The saturation field of the Hubbard model on the Lieb lattice

Spin-½ electrons move on an infinite two-dimensional lattice with sites A, B and C in each cell. Each cell's bonds, with the far end's cell offset in brackets, are A–B, A–C, B–A(1,0), C–A(0,1). Coordination numbers are 4 for A, and 2 for B and C.

  H = −Σ_bonds t T_ij + Σ_sites (U/2) q_i²,

with T_ij = Σ_σ (c†_iσ c_jσ + h.c.) and q_i = n_i − 1. Here t = 1 and U = 5. There is n = 1 electron per site. A field adds −ω times the total Sᶻ. What is the least ω = ω_c at which the state with all spins up is a ground state?

Bounds are rounded outwards (lower ones down, upper ones up), and Lanczos's values of Δ up; a tiny safety margin can shift even round values. Percentages come from the printed bounds.

A lower bound on ω_c. The polarized state cannot hop, and is an eigenstate of H with energy 0 per site. If one flipped spin changes H by Δ, a dilute gas of them wins for ω < −Δ. Apply 2 S⁻_A − S⁻_B − S⁻_C, summed over the cells R with phase exp(ik·R) at k = (0, 0). Lanczos's recursion from this state has the diagonal elements 0, 5, 5, 5, 5 and squared couplings 12, 8, 6, 38/3. Two vectors give Δ = 2.5 − √(6.25 + 12) ≤ −1.7720, and further ones −2.0347, −2.0732 and −2.0885.
A larger basis has every configuration, up to translation, that H reaches in a few steps from a flip within one site. With 131 of them, the lowest Δ is about −2.091 at k = (0, 0), −1.983 at (0, π/2), −1.854 at (0, π), −1.984 at (π/3, π/3), −1.699 at (2π/3, 2π/3), −1.698 at (π, π/2) and −1.460 at (π, π). At k = (0, 0) the proved bounds are:
steps | configurations | ω_c is at least
1 | 11 | 1.7720
2 | 27 | 2.0347
3 | 51 | 2.0750
4 | 91 | 2.0887
6 | 191 | 2.0918
9 | 399 | 2.0919
Going on to 707 configurations adds nothing at this precision.
The flip can also fall apart. A hole at k = (0, 0) changes H by at most −0.3284, and a distant down electron at k = (0, 0) by at most −0.3284, so ω_c ≥ 0.6568, which is no better.

An upper bound. Spread the terms of one cell of H − ωSᶻ over equivalent places in a cluster operator h. The whole is then a positive sum of symmetric copies of h, so if all spins up is lowest in each, it is an exact ground state. The table has the least ω for which this was proved, with each type of term's total shared equally and with the shares optimized. The equivalent sites are B ~ C. Sites are named by position, so B10 is site B of cell (1,0).
row | sites | bonds | equal weights | optimized | excess over 2.0919 | seconds
(a) | A00 B00 | 1 | 3.685 | 3.685 | 76% | <0.1
(b) | A00 B00 C00 | 2 | 3.281 | 3.281 | 57% | <0.1
(c) | A00 B00 A10 | 2 | 3.001 | 3.001 | 43% | <0.1
(d) | B01 C10 A11 B11 | 3 | 3.001 | 3.001 | 43% | <0.1
(e) | A00 B00 C00 A01 | 3 | 3.453 | 2.790 | 33% | <0.1
(f) | B01 C10 A11 B11 C11 | 4 | 2.790 | 2.790 | 33% | <0.1
(g) | A01 B01 C10 A11 B11 C11 | 5 | 3.797 | 2.501 | 20% | 0.5
(h) | B00 B01 A10 B10 C10 A11 B11 | 6 | 2.995 | 2.527 | 21% | 2
(i) | A01 B01 A10 C10 A11 B11 C11 | 6 | 4.137 | 2.393 | 14% | 2

Row (a), with sites numbered from 1 as listed, has bonds 12. At ω = 3.69, take
  h = −4 T_12 + 2.5 q_1² + 5 q_2² − 3.69 Sᶻ_1 − 7.38 Sᶻ_2.
All spins up has −5.535. With Sᶻ lower by ½, 1, 3/2, … the lowest levels exceed that by about 1.97, 0.007, 8.04, 11.07. So ω_c ≤ 3.69. The table's 3.685 has a separate certificate, not shown, with less rounded coefficients.

Row (b) has bonds 12 13. At ω = 3.29, take
  h = −4(T_12 + T_13)/2 + 2.5 q_1² + 5(q_2² + q_3²)/2 − 3.29 Sᶻ_1 − 6.58(Sᶻ_2 + Sᶻ_3)/2.
All spins up has −4.935. The levels exceed that by about 1.32, 0.009, 3.05, 3.30, 7.90, 9.87. So ω_c ≤ 3.29. The table's 3.281 has a separate certificate.

Row (e) has bonds 12 13 34. At ω = 2.79, take
  h = −0.898 T_12 − 2 T_13 − 1.102 T_34 + 2.638 q_1² − 0.138 q_4² + 0.616 q_2² + 4.384 q_3² − 2.021 Sᶻ_1 − 0.769 Sᶻ_4 − 1.253 Sᶻ_2 − 4.327 Sᶻ_3.
All spins up has −4.185. The levels exceed that by about 0.01, 0.0003, 0.23, 0.54, 1.93, 2.49, 7.12, 8.37. So ω_c ≤ 2.79.

Row (g) has bonds 12 24 34 45 46. At ω = 2.51, take
  h = −0.714 T_12 − 1.398 T_24 − 1.888(T_34 + T_45 + T_46)/3 − 0.094 q_1² + 2.594 q_4² + 3.244 q_2² + 1.756(q_3² + q_5² + q_6²)/3 − 0.463 Sᶻ_1 − 2.047 Sᶻ_4 − 2.698 Sᶻ_2 − 2.322(Sᶻ_3 + Sᶻ_5 + Sᶻ_6)/3.
All spins up has −3.765. The levels exceed that by about 0.002, 0.005, 0.10, 0.29, 0.81, 0.98, 1.53, 1.69, 3.09, 3.59, 6.72, 7.53. So ω_c ≤ 2.51. The table's 2.501 has a separate certificate.

Row (i) is best, and equal weights reach only 2.79. Result: 2.0919 ≤ ω_c ≤ 2.393. So no larger complex can lie more than 0.3011 per flip below the best of the trial states. The upper bound comes from row (i), by a separate certificate that is not shown.